The zero-point energy of springs on two triangles that share a side

Each site has a position x and a momentum p = −i∂/∂x. Enclose the lowest eigenvalue E₀ of
  (a) 2H = Σ pᵢ² + 2x₁² + 2x₂² + 2x₃² + 2x₄² + 3(x₁ − x₂)² + 3(x₁ − x₃)² + 3(x₂ − x₃)² + 3(x₂ − x₄)² + 3(x₃ − x₄)²
  (b) 2H = Σ pᵢ² + x₁² + x₂² + x₃² + x₄² + 3(x₁ − x₂)² + (x₁ − x₃)² + 2(x₂ − x₃)² + (x₂ − x₄)² + 3(x₃ − x₄)²
  (c) 2H = Σ pᵢ² + 3x₁² + 4x₂² + 4x₃² + 3x₄² + 3(x₁ − x₂)² + 3(x₁ − x₃)² + 3(x₂ − x₃)² + 3(x₂ − x₄)² + 3(x₃ − x₄)²

Bounds are rounded outwards (lower ones down, upper ones up), and the rounded matrix W has its diagonal lowered where the proof needs it. Percentages come from the rounded numbers as printed.

(a) The potential is xᵀKx/2, with K = [[8, −3, −3, 0], [−3, 11, −3, −3], [−3, −3, 11, −3], [0, −3, −3, 8]]. Dropping the springs gives E₀ ≥ 2√2 ≥ 2.8284, and a product of Gaussians gives E₀ ≤ ½Σ√Kᵢᵢ = 2√2 + √11 ≤ 6.1451. The exact answer is ½ tr √K, so let W be a rounded, symmetric √K. With A = ∇ + Wx and R = K − W², 2H = A†·A + ΣWᵢᵢ + xᵀRx. If R is diagonally dominant then R ⪰ 0, and ½ tr W is a lower bound. The energy of the state exp(−xᵀWx/2) exceeds that by ¼ tr(RW⁻¹), which is at most (tr R)/(4w) if W ⪰ w > 0.

Keeping only the diagonal and the bonds, take W = [[2.5, −0.6, −0.6, 0], [−0.6, 3.1, −0.6, −0.6], [−0.6, −0.6, 3.1, −0.6], [0, −0.6, −0.6, 2.5]].
Then R = [[1.03, 0, 0, −0.72], [0, 0.31, 0, 0], [0, 0, 0.31, 0], [−0.72, 0, 0, 1.03]], whose diagonal dominates by 0.31, 0.31, 0.31, 0.31. So E₀ ≥ 5.6. Gershgorin's discs give w = 1.3, and E₀ ≤ 5.6 + 2.68/(4·1.3) = 159/26 ≤ 6.1154.

Take W = [[2.68, −0.58, −0.58, −0.12], [−0.58, 3.14, −0.58, −0.58], [−0.58, −0.58, 3.14, −0.58], [−0.12, −0.58, −0.58, 2.68]].
Then R = [[0.1304, −0.0304, −0.0304, −0.0296], [−0.0304, 0.1312, −0.0304, −0.0304], [−0.0304, −0.0304, 0.1312, −0.0304], [−0.0296, −0.0304, −0.0304, 0.1304]], whose diagonal dominates by 0.04, 0.04, 0.04, 0.04. So E₀ ≥ 5.82. Gershgorin's discs give w = 1.4, and E₀ ≤ 5.82 + 0.5232/(4·1.4) ≤ 5.9135.

Hence 5.82 ≤ E₀ ≤ 5.9135, a gap of 3.0% of the upper bound on what the springs add (5.9135 − 2.8284 = 3.0851). Numerically (uncertified) E₀ ≈ 5.8630, so the upper bound has 54% of the slack.

(b) Now K = [[5, −3, −1, 0], [−3, 7, −2, −1], [−1, −2, 7, −3], [0, −1, −3, 5]]. Without springs, E₀ ≥ 2, and a product of Gaussians gives E₀ ≤ ½Σ√Kᵢᵢ = √5 + √7 ≤ 4.8819.

Keeping only the diagonal and the bonds, take W = [[1.9, −0.7, −0.3, 0], [−0.7, 2.4, −0.5, −0.3], [−0.3, −0.5, 2.4, −0.7], [0, −0.3, −0.7, 1.9]].
Then R = [[0.81, −0.14, −0.06, −0.42], [−0.14, 0.41, −0.02, −0.06], [−0.06, −0.02, 0.41, −0.14], [−0.42, −0.06, −0.14, 0.81]], whose diagonal dominates by 0.19, 0.19, 0.19, 0.19. So E₀ ≥ 4.3. Gershgorin's discs give w = 0.9, and E₀ ≤ 4.3 + 2.44/(4·0.9) = 224/45 ≤ 4.9778, which does not improve on the earlier upper bound.

Take W = [[2.05, −0.7, −0.3, −0.1], [−0.7, 2.45, −0.5, −0.3], [−0.3, −0.5, 2.45, −0.7], [−0.1, −0.3, −0.7, 2.05]].
Then R = [[0.2075, −0.03, −0.07, −0.01], [−0.03, 0.1675, 0.03, −0.07], [−0.07, 0.03, 0.1675, −0.03], [−0.01, −0.07, −0.03, 0.2075]], whose diagonal dominates by 0.0975, 0.0375, 0.0375, 0.0975. So E₀ ≥ 4.5. Gershgorin's discs give w = 0.95, and E₀ ≤ 4.5 + 0.75/(4·0.95) = 357/76 ≤ 4.6974.

Hence 4.5 ≤ E₀ ≤ 4.6974, a gap of 7.3% of the upper bound on what the springs add (4.6974 − 2 = 2.6974). Numerically E₀ ≈ 4.5887, so the upper bound has 55% of the slack.

(c) Now K = [[9, −3, −3, 0], [−3, 13, −3, −3], [−3, −3, 13, −3], [0, −3, −3, 9]]. Without springs, E₀ ≥ 2 + √3 ≥ 3.7320, and a product of Gaussians gives E₀ ≤ ½Σ√Kᵢᵢ = 3 + √13 ≤ 6.6056.

Keeping only the diagonal and the bonds, take W = [[2.7, −0.5, −0.5, 0], [−0.5, 3.4, −0.5, −0.5], [−0.5, −0.5, 3.4, −0.5], [0, −0.5, −0.5, 2.7]].
Then R = [[1.21, −0.2, −0.2, −0.5], [−0.2, 0.69, −0.1, −0.2], [−0.2, −0.1, 0.69, −0.2], [−0.5, −0.2, −0.2, 1.21]], whose diagonal dominates by 0.31, 0.19, 0.19, 0.31. So E₀ ≥ 6.1. Gershgorin's discs give w = 1.7, and E₀ ≤ 6.1 + 3.8/(4·1.7) = 566/85 ≤ 6.6589, which does not improve on the earlier upper bound.

Take W = [[2.8, −0.5, −0.5, −0.1], [−0.5, 3.4, −0.5, −0.5], [−0.5, −0.5, 3.4, −0.5], [−0.1, −0.5, −0.5, 2.8]].
Then R = [[0.65, −0.2, −0.2, 0.06], [−0.2, 0.69, −0.1, −0.2], [−0.2, −0.1, 0.69, −0.2], [0.06, −0.2, −0.2, 0.65]], whose diagonal dominates by 0.19, 0.19, 0.19, 0.19. So E₀ ≥ 6.2. Gershgorin's discs give w = 1.7, and E₀ ≤ 6.2 + 2.68/(4·1.7) = 1121/170 ≤ 6.5942.

Hence 6.2 ≤ E₀ ≤ 6.5942, a gap of 14% of the upper bound on what the springs add (6.5942 − 3.732 = 2.8622). Numerically E₀ ≈ 6.4025, so the lower bound has 51% of the slack.